Casimir bounds for Fe₇Ni₆ as a 13-site fragment of the honeycomb lattice

Sites 1, 3, 6, 8, 10, 12 are Ni²⁺ (s = 1); sites 2, 4, 5, 7, 9, 11, 13 are Fe³⁺ (s = 5/2). H = Σ J Sᵢ·Sⱼ over 12 bonds (model values, cm⁻¹):
J = 20 on 2–4, 3–4, 3–5, 5–6, 6–7, 7–8, 8–9, 9–10, 10–11, 11–13
J = 12 on 1–3, 10–12
Bound E₀, the lowest of its 2.0×10⁸ energies, by splitting H into solvable pieces.

Bounds are rounded outwards (lower ones down, upper ones up). Gaps, the slack and its shares come from the printed numbers.

If H is a sum of pieces, E₀ is at least the sum of their lowest eigenvalues. S(A) sums the spins on the sites A, so S(A)² = Σ s(s+1) + 2Σ Sᵢ·Sⱼ. Two such spins of sizes a and b, coupled to c (written a ⊗ b → c), have S(A)·S(B) = [c(c+1) − a(a+1) − b(b+1)]/2. Images are under (1 12)(2 13)(3 10)(4 11)(5 9)(6 8).

Minimizing each bond, E₀ ≥ −2×12×1×(1 + 1) − 2×20×(5/2)×(5/2 + 1) − 8×20×1×(5/2 + 1) = −958. That would need S₃·S(1,4,5) = −2 − 2×3.5 = −9, below its minimum −7.

A star is a site with some of its neighbours. A linear program shares the couplings among stars:
  12 S₃·S(1,5) ≥ −12×1×(7/2 + 1) = −54; likewise S₁₀·S(9,12)
  20 S₄·S(2,3) ≥ −20×(5/2)×(7/2 + 1) = −225; likewise S₁₁·S(10,13)
  20 S₆·S(5,7) ≥ −20×1×(5 + 1) = −120; likewise S₈·S(7,9)
  8 S₃·S₅ ≥ −8×1×(5/2 + 1) = −28; likewise S₉·S₁₀
Pairs in several pieces get their full J: 12 + 8 = 20 on 3–5 (and pairs equivalent by symmetry). So E₀ ≥ −2×54 − 2×225 − 2×120 − 2×28 = −854.

Any state's mean energy bounds E₀ from above. A collinear state with 2, 3, 6, 8, 10, 13 down satisfies every bond and gives −2×125 − 8×50 − 2×12 = −674. In a coupled state Sᵢ acts as gᵢS(A) (projection theorem), with g = 1 at first. Joining A to B adds the energy K times the product S(A)·S(B), where K = Σ J gᵢgⱼ over the bonds between them:
  Align S(1,5) to 7/2: g = 2/7 for s = 1 and 5/7 for s = 5/2.
  Align S(2,3) to 7/2: g = 2/7 for s = 1 and 5/7 for s = 5/2.
  Align S(9,12) to 7/2: g = 2/7 for s = 1 and 5/7 for s = 5/2.
  Align S(10,13) to 7/2: g = 2/7 for s = 1 and 5/7 for s = 5/2.
  S(10,13) with S₁₁, 7/2 ⊗ 5/2 → 1: product (2 − 15.75 − 8.75)/2 = −11.25, K = 20×(2/7) + 20×(5/7) = 20, energy −225; g scales by (15.75 − 11.25)/2 = 9/4 and −5/4.
  S(9,12) with S(10,11,13), 7/2 ⊗ 1 → 5/2: product (8.75 − 15.75 − 2)/2 = −4.5, K = 20×(9/14)×(5/7) + 12×(2/7)×(9/14) = 558/49, energy −2511/49; g scales by (15.75 − 4.5)/8.75 = 9/7 and −2/7.
  S₇ with S(9…13), 5/2 ⊗ 5/2 → 5: product (30 − 8.75 − 8.75)/2 = 6.25, K = 0, energy 0; g scales by 1/2 and 1/2.
  S(2,3) with S₄, 7/2 ⊗ 5/2 → 1: product (2 − 15.75 − 8.75)/2 = −11.25, K = 20×(5/7) + 20×(2/7) = 20, energy −225; g scales by (15.75 − 11.25)/2 = 9/4 and −5/4.
  S(7,9…13) with S₈, 5 ⊗ 1 → 4: product (20 − 30 − 2)/2 = −6, K = 20×(1/2) + 20×(45/98) = 940/49, energy −5640/49; g scales by (30 − 6)/20 = 6/5 and −1/5.
  S(1,5) with S(2,3,4), 7/2 ⊗ 1 → 5/2: product (8.75 − 15.75 − 2)/2 = −4.5, K = 12×(2/7)×(9/14) + 20×(9/14)×(5/7) = 558/49, energy −2511/49; g scales by (15.75 − 4.5)/8.75 = 9/7 and −2/7.
  S(1…5) with S(7…13), 5/2 ⊗ 4 → 13/2: product (48.75 − 8.75 − 20)/2 = 10, K = 0, energy 0; g scales by (8.75 + 10)/48.75 = 5/13 and 8/13.
  S(1…5,7…13) with S₆, 13/2 ⊗ 1 → 11/2: product (35.75 − 48.75 − 2)/2 = −7.5, K = 20×(225/637) + 20×(24/65) = 708/49, energy −5310/49.
So E₀ ≤ −2×225 − 2×2511/49 − 5640/49 − 5310/49 = −38022/49, with S = 11/2.

method | certified E₀ | relative gap to −815.60
12 bonds | ≥ −958.00 | 17%
+ 15 stars | ≥ −854.00 | 4.7%
+ mixtures of S(A)², S(B)², S(A)·S(B) on pairs, ≤ 6 connected sites, stars or bicliques (0.2 s) | ≥ −854.00 | 4.7%
SDP, ⟨O†O⟩ ≥ 0 for O linear in the spins (42 moments, <0.1 s) | ≥ −1067.33 | 31%
SDP, O quadratic (1611 moments, 3 s) | ≥ −818.41 | 0.34%
collinear | ≤ −674.00 | 17%
coupled | ≤ −775.95 | 4.9%
matrix-product state (80 multiplets kept, S = 11/2, 2 s) | ≤ −815.60 | 0

Uncertified ⟨Sᵢ·Sⱼ⟩, averaged over images, in the matrix-product state (coupled state in brackets): −1.06 (−0.83) on 1–3, −8.27 (−8.04) on 2–4, −2.63 (−3.21) on 3–4, −2.96 (−2.07) on 3–5, −2.95 (−2.70) on 5–6, −2.94 (−2.88) on 6–7. The last split's slack, −815.6 + 854 = 38.4, divides among its pieces by how far their means in that state (from unrounded correlations) exceed their minima:
piece | mean | minimum | share with images
20 S₄·S(2,3) | −218.0 | −225 | 36%
12 S₃·S(1,5) | −48.25 | −54 | 30%
8 S₃·S₅ | −23.7 | −28 | 22%
20 S₆·S(5,7) | −117.84 | −120 | 11%
Rounding makes the shares total 99%.